Handy–Bessis bounds for a superconducting island with Josephson energy 5 cos 2φ + 8 cos 3φ

A superconducting island has H = 4n² + V in units of its charging energy e²/2C, with V = 5 cos 2φ + 8 cos 3φ. The phase φ has period 2π, and n = −i d/dφ counts Cooper pairs, with no cut-off. V has local minima of −11.0 at φ ≈ ±1.15; a local minimum of −3.00 at φ = π; local maxima of 6.10 at φ ≈ ±2.23; a local maximum of 13.0 at φ = 0. Bound the lowest level, E₀.

Bounds, including derived ones, are rounded outwards (lower ones down, upper ones up). Widths come from the printed numbers.

The lowest state has no node, so cₜ = ∫ψ cos tφ dφ are the moments of a positive measure. For a test function h, (H − E)h = R with
  R = −4h″ + (5 cos 2φ + 8 cos 3φ − E)h.
At E = E₀, ∫Rψ dφ = 0. Taking h = cos tφ gives
  4cₜ₊₃ + 2.5cₜ₊₂ + [4t² − E]cₜ + 2.5cₜ₋₂ + 4cₜ₋₃ = 0
With c₀ = 1, in terms of E, c₁ and c₂,
  c₃ = 0.125E − 0.625c₂
  c₄ = (−5E − 104c₁ + 16Ec₁ − 39c₂)/64
  c₅ = (−320 + 25E + 8c₁ − 80Ec₁ − 1853c₂ + 128Ec₂)/512
  c₆ = (−2496 − 4733E + 128E² − 2600c₁ + 400Ec₁ + 32305c₂ − 1280Ec₂)/4096
  c₇ = (12480 + 64625E − 1280E² + 832200c₁ − 146384Ec₁ + 2048E²c₁ + 137483c₂ + 1408Ec₂)/32768

Their Toeplitz matrix must be positive. Where that fails, some h has R > 0, which the integral above forbids at E₀. At E = −3,
  h = 90 + 23 cos φ − 30 cos 2φ − 20 cos 3φ + cos 5φ
  h″ = −23 cos φ + 120 cos 2φ + 180 cos 3φ − 25 cos 5φ
  R = 115 + 48.5 cos φ − 24 cos 2φ + 17 cos 4φ − 67 cos 5φ − 80 cos 6φ + 2.5 cos 7φ + 4 cos 8φ
R is positive, with minimum 9.6 at φ ≈ ±2.26. As h > 0 too, the local energy E + R/h exceeds E, and E₀ > −3 (Barta).
At E = −1.9,
  h = 64000 + 14700 cos φ − 21300 cos 2φ − 14600 cos 3φ + 1200 cos 5φ + 400 cos 6φ − cos 7φ
  h″ = −14700 cos φ + 85200 cos 2φ + 131400 cos 3φ − 30000 cos 5φ − 14400 cos 6φ + 49 cos 7φ
  R = 9950 + 1780 cos φ + 2330 cos 2φ + 10 cos 3φ + 6546 cos 4φ + 577.5 cos 5φ − 40 cos 6φ + 2802.1 cos 7φ + 5800 cos 8φ + 1597.5 cos 9φ − 4 cos 10φ
R is positive, with minimum 1500 at φ ≈ ±2.07. Also h > 0, so E₀ > −1.9.
At E = −0.8,
  h = −54 − 14 cos φ + 19 cos 2φ + 13 cos 3φ − cos 5φ
  h″ = 14 cos φ − 76 cos 2φ − 117 cos 3φ + 25 cos 5φ
  R = 56.3 + 6.3 cos φ − 10.8 cos 2φ + 8.9 cos 3φ − 8.5 cos 4φ + 7.7 cos 5φ + 52 cos 6φ − 2.5 cos 7φ − 4 cos 8φ
R is positive, with minimum 2.3 at φ ≈ ±1.59. Here h < 0, so the local energy E + R/h is below E, and E₀ < −0.8.
At E = −1.64,
  h = −60500 − 14000 cos φ + 20700 cos 2φ + 14000 cos 3φ + 100 cos 4φ − 1200 cos 5φ − 400 cos 6φ + cos 7φ
  h″ = 14000 cos φ − 82800 cos 2φ − 126000 cos 3φ − 1600 cos 4φ + 30000 cos 5φ + 14400 cos 6φ − 49 cos 7φ
  R = 8530 + 4240 cos φ + 2098 cos 2φ + 3360 cos 3φ + 1318 cos 4φ − 4165.5 cos 5φ − 2006 cos 6φ − 2402.36 cos 7φ − 5800 cos 8φ − 1597.5 cos 9φ + 4 cos 10φ
R is positive, with minimum 350 at φ ≈ ±0.871. Here h < 0, so the local energy E + R/h is below E, and E₀ < −1.64.
The table has the best bounds found as more moments are used, each with an exactly checked h. Diagonalization guides the search for E. The interval's width is relative to the first excitation energy, E₁ − E₀ ≈ 1.74.

moments up to | largest parity block | E₀ | width | seconds
harmonic 4 | 3 | [−10.18, 7.21] | 10 | 0.02
harmonic 6 | 4 | [−3.55, 0.16] | 2.1 | 0.02
harmonic 8 | 5 | [−2.54, −0.90] | 0.94 | 0.02
harmonic 10 | 6 | [−1.85, −1.67] | 0.10 | 0.03
harmonic 12 | 7 | [−1.7645, −1.7606] | 0.0022 | 0.03
harmonic 14 | 8 | [−1.76278, −1.76227] | 2.9×10⁻⁴ | 0.04
harmonic 16 | 9 | [−1.762538, −1.762511] | 1.6×10⁻⁵ | 0.05
harmonic 20 | 11 | [−1.76252424, −1.76252422] | 1.1×10⁻⁸ | 0.08

E₀ is concave in the coefficient of cos 2φ in V, with slope ⟨cos 2φ⟩. The same method gives E₀ ≥ −1.7309514 at 4.9 and E₀ ≥ −1.7945387 at 5.1. The chords to E₀ ≤ −1.76252422 at 5 put ⟨cos 2φ⟩ in [−0.3202, −0.3157], and diagonalization gives −0.3179.

Perturbation theory about the free island multiplies its lowest state by 1 + h₁ + h₂ + …, with
  h₁ = (−45 cos 2φ − 32 cos 3φ)/144
  h₂ = (374400 cos φ + 10125 cos 4φ + 14976 cos 5φ + 5120 cos 6φ)/829440
Its energy term vanishes at order 3. Its partial sums, of the terms as rounded, compare with the best bounds on E₀ as follows.

order | energy term | sum | (sum − nearer bound)/(E₁ − E₀)
0 and 1 | 0 | 0 | 1.0
2 | −481/288 ≈ −1.6701 | −1.6701 | 0.053
4 | ≈ −0.3085 | −1.9786 | −0.12
5 | ≈ 0.2769 | −1.7017 | 0.035
6 | ≈ −0.0755 | −1.7772 | −0.0084

Let E* be the lowest level for V = 5 cos 2φ + 4 cos 3φ. With test functions h,
  R = −4h″ + (5 cos 2φ + 4 cos 3φ − E)h
  2cₜ₊₃ + 2.5cₜ₊₂ + [4t² − E]cₜ + 2.5cₜ₋₂ + 2cₜ₋₃ = 0
  c₃ = 0.25E − 1.25c₂
  c₄ = (−5E − 52c₁ + 8Ec₁ + 9c₂)/16
  c₅ = (−80 + 25E + 196c₁ − 40Ec₁ − 557c₂ + 32Ec₂)/64
At E = −1.04,
  h = 13210 + 1620 cos φ − 4090 cos 2φ − 1540 cos 3φ + 110 cos 4φ + 120 cos 5φ + 20 cos 6φ − cos 7φ
  h″ = −1620 cos φ + 16360 cos 2φ + 13860 cos 3φ − 1760 cos 4φ − 3000 cos 5φ − 720 cos 6φ + 49 cos 7φ
  R = 433.4 + 404.8 cos φ + 111.4 cos 2φ + 188.4 cos 3φ + 217.4 cos 4φ + 92.3 cos 5φ + 95.8 cos 6φ + 322.96 cos 7φ + 290 cos 8φ + 37.5 cos 9φ − 2 cos 10φ
R is positive, with minimum 15 at φ ≈ ±1.24. Also h > 0, so E* > −1.04.
At E = −0.98,
  h = −13174 − 1530 cos φ + 4095 cos 2φ + 1540 cos 3φ − 110 cos 4φ − 120 cos 5φ − 20 cos 6φ + cos 7φ
  h″ = 1530 cos φ − 16380 cos 2φ − 13860 cos 3φ + 1760 cos 4φ + 3000 cos 5φ + 720 cos 6φ − 49 cos 7φ
  R = 406.98 + 375.6 cos φ + 88.1 cos 2φ + 88.2 cos 3φ − 18.3 cos 4φ − 75.1 cos 5φ − 94.6 cos 6φ − 323.02 cos 7φ − 290 cos 8φ − 37.5 cos 9φ + 2 cos 10φ
R is positive, with minimum 10 at φ ≈ ±0.874. Here h < 0, so the local energy E + R/h is below E, and E* < −0.98.
Moments up to harmonic 20 put E* in [−1.00931301, −1.00931300], and E* − E₀ in [0.75321121, 0.75321124].